Boundary terms in a cluster bound for the Hubbard model on the frustrated diamond chain at n = 1/2

Spin-½ electrons move on an infinite one-dimensional lattice with sites A, B and C in each cell. Each cell's bonds, with the far end's cell offset in brackets, are of two types:
  α (sides): A–B, A–C, B–A(1), C–A(1), with t = 1
  β (short diagonals): B–C, with t = −1
Coordination numbers are 4 for A, and 3 for B and C.

  H = −Σ_bonds t T_ij + Σ_sites U d_i,

with T_ij = Σ_σ (c†_iσ c_jσ + h.c.), n_i = n_i↑ + n_i↓ and d_i = n_i↑ n_i↓. Here U = 16. There are n = 1/2 electrons per site, or 3/2 per cell, and e is the ground-state energy per site.

Take the cluster A0 B0 C0 A1 B1 C1, with sites numbered 1 to 6 in that order. Sites are named by position, so B1 is site B of cell 1. Which equalities between the means of equivalent operators raise its lower bound on e most, starting from equal weights?

Bounds are rounded outwards (lower ones down, upper ones up). Gaps and percentages come from the printed numbers.

Averaging a ground state over the lattice's symmetries keeps its energy and gives equivalent terms equal means. The equivalent sites are B ~ C. So if a cluster operator h has the same total coefficient, for each type of term, as one cell of H − μ Σ n_i, then 3e − 1.5μ = ⟨h⟩, which is at least the lowest level λ of h over all sectors of particle number and Sᶻ. Each bound has its own best μ, and a cluster's means refer to a mixture of the lowest states of h with the right density. The cluster has the bonds α 12 13 24 34 45 46, β 23 56. Equal weights give
  h = −(2/3)(T_12 + T_13 + T_24 + T_34 + T_45 + T_46) + 0.5(T_23 + T_56) + 8(d_1 + d_2 + d_3 + d_4 + d_5 + d_6) − μ[0.5(n_1 + n_2 + n_3 + n_4 + n_5 + n_6)],
and e ≥ −0.8468 at μ ≈ −0.38. The largest sector has 400 states. Some of the means that should agree are (uncertified)
  T_12 0.739, T_24 0.700, T_45 0.428;
  T_23 0.524, T_56 −0.812;
  n_1 0.513, n_4 0.557;
  n_2 0.371, n_5 0.594.

Upper bounds come from trial states. Uncorrelated sites, filled at random so as to minimize just the on-site terms, have energy 0. A Hartree–Fock state (local spins up to 0.28, a net spin of 0.25 per site) gives e ≤ −0.6986. Matrix-product states of bond dimension 16, 40 and 100 give e ≤ −0.7085, −0.7106 and −0.7109. A gap is the distance from a lower bound to −0.7109, relative to the energy 0.7109 gained over the uncorrelated sites.

If operators F and G are equivalent in the lattice, a multiple of F − G may be added to h, and the best one forces ⟨F⟩ = ⟨G⟩. Below, operators are averaged over the permutations generated by (2 3)(5 6). We write S_i for the spin at i, X_ij = Σ_σ (c†_iσ c_jσ + h.c.) n_i,−σ and S_ij = ½ c†_i σ c_j + h.c. (σ being the Pauli matrices). For the five types of operator whose means disagree most, among simple ones on up to three orbitals, imposing just the most violated relation gives
  T_23 − T_56, with mean 1.336: e ≥ −0.7959;
  n_4 T_23 − n_4 T_56, with mean 0.776: e ≥ −0.7914;
  n_5 T_23 − n_2 T_56, with mean 0.633: e ≥ −0.8020;
  T_12 − T_45, with mean 0.311: e ≥ −0.8101;
  S_5·S_46 − S_2·S_34, with mean 0.293: e ≥ −0.7838.
Each step below makes such trials and keeps the best, reoptimizing all coefficients. An arrow is a translation, and ~ another symmetry.
step | F | G | their sites | ⟨F⟩, ⟨G⟩ before | both after | lower bound | its rise as a share of the starting gap
1 | S_5·S_46 | S_2·S_34 | B1 A1 C1 ~ B0 C0 A1 | 0.103, −0.190 | −0.013 | −0.7838 | 46%
2 | n_4 T_12 | n_1 T_24 | A1 A0 B0 ~ A0 B0 A1 | 0.332, 0.208 | 0.076 | −0.7795 | 3.2%
3 | T_24 | T_45 | B0 A1 ~ A1 B1 | 0.563, 0.291 | 0.569 | −0.7756 | 2.9%
4 | n_2 n_3 n_4 | n_4 n_5 n_6 | B0 C0 A1 ~ A1 B1 C1 | 0.070, 0.009 | 0.030 | −0.7742 | 1.0%
5 | T_23 | T_56 | B0 C0 → B1 C1 | 0.197, −0.223 | −0.075 | −0.7671 | 5.2%
6 | X_41 | X_14 | A1 A0 ~ A0 A1 | 0.108, 0.061 | 0.083 | −0.7655 | 1.2%
7 | n_2 T_56 | n_5 T_23 | B0 B1 C1 ~ B1 B0 C0 | −0.106, −0.190 | −0.110 | −0.7635 | 1.5%
8 | S_5·S_24 | S_2·S_45 | B1 B0 A1 ~ B0 A1 B1 | −0.024, −0.047 | 0.008 | −0.7624 | 0.8%
9 | n_2 | n_5 | B0 → B1 | 0.494, 0.472 | 0.483 | −0.7617 | 0.5%

Steps 1, 2, 4, 6, 7 and 8 bring in operators that h did not contain. Rounded to three decimals, the final certificate, at μ = −0.663, adds to h
  0.383(S_5·S_46 − S_2·S_34) + 0.197(n_4 T_12 − n_1 T_24) − 0.053(T_24 − T_45) + 0.459(n_2 n_3 n_4 − n_4 n_5 n_6) + 0.225(T_23 − T_56) + 0.277(X_41 − X_14) + 0.135(n_2 T_56 − n_5 T_23) + 0.38(S_5·S_24 − S_2·S_45) + 0.162(n_2 − n_5).
With 0, 1, 2, … electrons the lowest levels are about 0.00, −0.93, −1.290, −1.290, −1.291, −0.89, 1.10, 7.87, 15.14, 22.71, 30.69, 40.58, 51.98. The proved minimum gives e ≥ [−1.2907 − 0.663 × 1.5]/3 ≥ −0.7618. A separate certificate, not shown, has less rounded coefficients, and its own minimum over all particle numbers gives −0.7617.

Optimizing the weights of H's terms imposes 7 relations and gives −0.7656. Whole families, with P_ij = c†_i↑ c†_i↓ c_j↓ c_j↑ + h.c., Y_ij = Σ_σ (c†_iσ c_jσ + h.c.)(n_i,−σ − n_j,−σ)² and R_kij = c†_k↑ c†_k↓ (c_i↓ c_j↑ + c_j↓ c_i↑) + h.c., add to that:
family | more relations | lower bound | share of that gap closed
+ S_k·S_ij | 10 | −0.7595 | 11%
+ R_kij | 10 | −0.7619 | 6.8%
+ n_k T_ij | 10 | −0.7627 | 5.3%
+ S_i·S_j | 3 | −0.7629 | 4.9%
+ n_i n_j | 3 | −0.7641 | 2.7%
+ X_ij | 8 | −0.7646 | 1.8%
+ n_k S_i·S_j | 10 | −0.7646 | 1.8%
+ d_k T_ij | 10 | −0.7653 | 0.5%
+ n_i d_j | 8 | −0.7653 | 0.5%
+ P_ij | 3 | −0.7653 | 0.5%
+ Y_ij | 3 | −0.7653 | 0.5%
+ n_k n_i n_j | 3 | −0.7654 | 0.4%
+ the families on up to two orbitals together | 31 | −0.7603 | 10%
+ the families on up to three orbitals together | 94 | −0.7583 | 13%
The first eight families' largest mismatches at the optimized weights are S_5·S_46 0.047 against S_2·S_34 −0.004; R_123 0.032 against R_456 0.016; n_2 T_56 −0.172 against n_5 T_23 −0.218; S_5·S_6 0.049 against S_2·S_3 0.006; n_5 n_6 0.243 against n_2 n_3 0.213; X_42 0.036 against X_45 0.033; n_2 S_5·S_6 0.033 against n_5 S_2·S_3 0.024; d_2 T_13 0.0005 against d_5 T_46 0.0002.
The families d_i d_j and d_k S_i·S_j, with 13 relations in all, gain next to nothing alone and have no row. The last row took 0.7 s from a warm start, and the nine chosen relations reach 96% of its gain over their starting point.

The gap 0.0474 of the best bound splits among the terms of H by the difference of their uncertified means:
term | coefficient per site | mean in the bound | in the best trial state | part of the gap
d_i on A | 16/3 | 0.00188 | 0.00201 | 0.0007
d_i on B and C | 32/3 | 0.00012 | 0.00032 | 0.0021
T_ij on α bonds | −4/3 | 0.50720 | 0.47450 | 0.0436
T_ij on β bonds | 1/3 | −0.27990 | −0.27737 | 0.0008
These approximate parts add up to 0.0472.

Result: −0.7583 ≤ e ≤ −0.7109, a gap of 6.7%. The lower bound comes from adding the families on up to three orbitals together, by a separate certificate that is not shown. The best mean-field energy found, −0.6986, is too high by 0.0123 to 0.0597.